Is there a complete gap above band 2 of a hexagonal lattice with space group P6₃mc?

An atom in the infinite continuum has H = −∇² + V with

V = −0.4 sin 2z + 0.5 [sin x − sin y − sin(x − y)] sin z.

The coordinates are the phases bᵢ·r of the cell's reciprocal basis, so ∇² = ∂x² + ∂x∂y + ∂y² + 0.25∂z², with energies in units of ħ²b₁²/2m. Reciprocal vectors G = (h, j, l) have integer entries, and |G|² = h² + hj + j² + 0.25l². Bound Δ = min E₃(k) − max E₂(k), over the whole Brillouin zone of the primitive cell.

Bounds are rounded outwards (lower ones down, upper ones up), and squared distances are rounded up. Percentages and bounds on Δ come from the printed numbers, unless marked “before rounding” or “by slope”.

Term by term V ≥ −(0.4×1 + 0.5×3) = −1.9, and subdividing the cell proves V ≥ v = −1.49. Treated as separate oscillators (uncertified), the wells give Δ ≈ 1.1.

well at (in units of π) | per primitive cell | V | curvatures κ | quanta √(2κ) | lowest level
(4/3, 2/3, 0.37) | 2 | −1.48 | 0.593, 0.593, 0.595 | 1.09, 1.09, 1.09 | 0.16

Symmetry and time reversal leave 1/24 of the zone, a polyhedron with corners Γ = (0, 0, 0), A = (0, 0, 1/2), M = (1/2, 0, 0), L = (1/2, 0, 1/2), K = (1/3, 1/3, 0) and H = (1/3, 1/3, 1/2), where |k|² ≤ 19/48. Plane waves up to a cutoff give upper bounds. On the rest H(k) ≥ d(G) = (|G| − |k|max)² − 1.49. If every d exceeds 0.5, subtracting Σ V|G⟩⟨G|V/(d − 0.5) over them (Schur) gives a lower matrix, whose levels below 0.5 are lower bounds at every k. Where a coarse search puts the edges, the two matrices give:

G² up to | waves | least d | E₂ at H | E₃ at K
2 | 35 | (√2.25 − 0.629)² − 1.49 ≈ −0.7 | ≤ −0.026, no lower bound | ≤ 0.251, no lower bound
3.25 | 67 | (√4 − 0.629)² − 1.49 ≈ 0.4 | ≤ −0.067, no lower bound | ≤ 0.240, no lower bound
5.25 | 135 | (√6.25 − 0.629)² − 1.49 ≈ 2.0 | [−0.1007, −0.0965] | [0.2274, 0.2292]
9.25 | 301 | (√10 − 0.629)² − 1.49 ≈ 4.9 | [−0.098434, −0.098386] | [0.228469, 0.228496]

With 301 waves, the symmetry points and corners show that Δ ≤ 0.229 + 0.099 = 0.328:

k | levels for V = 0 | lower bands, roughly | E₂ | E₃
Γ | 0, 1/4 (×2) | −0.24 | [−0.164, −0.163] | [0.276, 0.277]
A | 1/16 (×2), 9/16 (×2) | −0.21 | [−0.209, −0.208] | [0.414, 0.415]
M | 1/4 (×2), 1/2 (×4) | −0.12 | [−0.104, −0.103] | [0.232, 0.233]
L | 5/16 (×4) | −0.11 | [−0.114, −0.113] | [0.244, 0.245]
K | 1/3 (×3) | −0.10 | [−0.100, −0.099] | [0.228, 0.229]
H | 19/48 (×6) | −0.10 | [−0.099, −0.098] | [0.271, 0.272]

In between, use that H(k) − |k|² is affine in k. Cut the domain into eight cells and freeze the two lowest states of each centre. Their top Ritz value is at least E₂ and convex in k, so the corners prove E₂ ≤ −0.004:

corners (worst 6 cells) | top Ritz value there
Γ, A, L, (1/6, 1/6, 1/4) | −0.109, −0.180, −0.004, −0.122
Γ, M, (1/6, 1/6, 0), (1/6, 1/6, 1/4) | −0.117, −0.010, −0.117, −0.116
Γ, M, L, (1/6, 1/6, 1/4) | −0.074, −0.026, −0.032, −0.121
(1/6, 1/6, 1/4), A, L, (1/6, 1/6, 1/2) | −0.120, −0.171, −0.031, −0.154
(1/6, 1/6, 1/4), (1/6, 1/6, 1/2), L, H | −0.110, −0.134, −0.070, −0.037
(1/6, 1/6, 0), M, K, (1/6, 1/6, 1/4) | −0.098, −0.058, −0.038, −0.094

For E₃, cut the domain afresh, and in each cell add to the lower matrix a large multiple of the projector on the centre's two lowest states. That has rank two, so the least eigenvalue μ is still at most E₃. For any point c, μ − |k − c|² is concave in k, so its least value at the corners bounds the whole cell. With rounded entries this gives E₃ ≥ 0.137, as the worst cell keeps the better bound that the same test gave on a larger cell, from which it was cut:

corners (worst 6 cells) | μ there | c | squared distance to c | least difference | bound kept from a larger cell
Γ, M, K, (1/6, 1/6, 1/4) | 0.271, 0.180, 0.176, 0.311 | (0.25, 0.17, 0) | 0.134, 0.049, 0.048, 0.023 | 0.128 | 0.137 on Γ, M, K, H
Γ, M, (1/4, 0, 1/4), (1/6, 1/6, 1/4) | 0.269, 0.158, 0.318, 0.320 | (0.36, 0, 0) | 0.130, 0.020, 0.028, 0.049 | 0.138 | –
(1/4, 0, 1/4), A, L, (1/6, 1/6, 1/4) | 0.319, 0.407, 0.170, 0.318 | (0.49, 0, 0.5) | 0.074, 0.241, 0.001, 0.095 | 0.166 | –
(1/6, 1/6, 1/4), A, L, H | 0.319, 0.407, 0.193, 0.210 | (0.4, 0.13, 0.5) | 0.063, 0.229, 0.014, 0.033 | 0.177 | –
(1/4, 0, 1/4), M, L, (1/6, 1/6, 1/4) | 0.311, 0.202, 0.203, 0.318 | (0.5, 0, 0.25) | 0.063, 0.016, 0.016, 0.084 | 0.186 | –
(1/6, 1/6, 1/4), M, K, H | 0.283, 0.222, 0.213, 0.251 | (0.41, 0.18, 0.1) | 0.069, 0.027, 0.021, 0.058 | 0.192 | –

Conversely, E₂ ≥ −0.09447 at (9/32, 9/32, 0), found by the bisection below, and E₃ ≤ 0.228496 at K, so Δ ≤ 0.322966. The slack is the distance to that, as a share of its size. Now bisect the worst cell repeatedly, each half keeping its parent's bound if that is better. Here the corner values and distances aren't rounded. For comparison, the last column uses only that √(E + 1.49) has slope at most 1 in k, with at least as many cells.

cells | max E₂ ≤ | min E₃ ≥ | Δ ≥ | slack | time | Δ ≥, by slope
3 + 3 | 0.039 | 0.104 | 0.065 | 80% | 0.8 s | −1.663
8 + 8 | −0.004 | 0.137 | 0.141 | 56% | 2.2 s | −1.194
40 + 40 | −0.057 | 0.205 | 0.262 | 19% | 12 s | −0.511
200 + 200 | −0.0905 | 0.2283 | 0.3188 | 1.3% | 59 s | −0.091
800 + 200 | −0.09424 | 0.22839 | 0.32263 | 0.10% | 94 s | 0.086

So 0.32263 ≤ Δ ≤ 0.322966, and the gap is complete. Before rounding, the cutoff's uncertainty in the two levels behind the upper bound makes up 16% of this interval. The cells that could still hold the edges are too spread out to locate them. The symmetry points and corners alone overestimate Δ by at least 0.228 + 0.098 − 0.323 = 0.003. The oscillator estimate is about 3.4 times the gap.

The same proof at other depths gives:

V scaled by | max E₂ | min E₃ | Δ
0.25 | [0.345, 0.347] | [0.287, 0.289] | [−0.060, −0.056]
0.5 | [0.223, 0.226] | [0.303, 0.304] | [0.077, 0.081]
0.75 | [0.074, 0.079] | [0.273, 0.274] | [0.194, 0.200]
1 | [−0.09447, −0.09424] | [0.22839, 0.228496] | [0.32263, 0.322966]

The gap opens between 0.25 and 0.5 times this depth.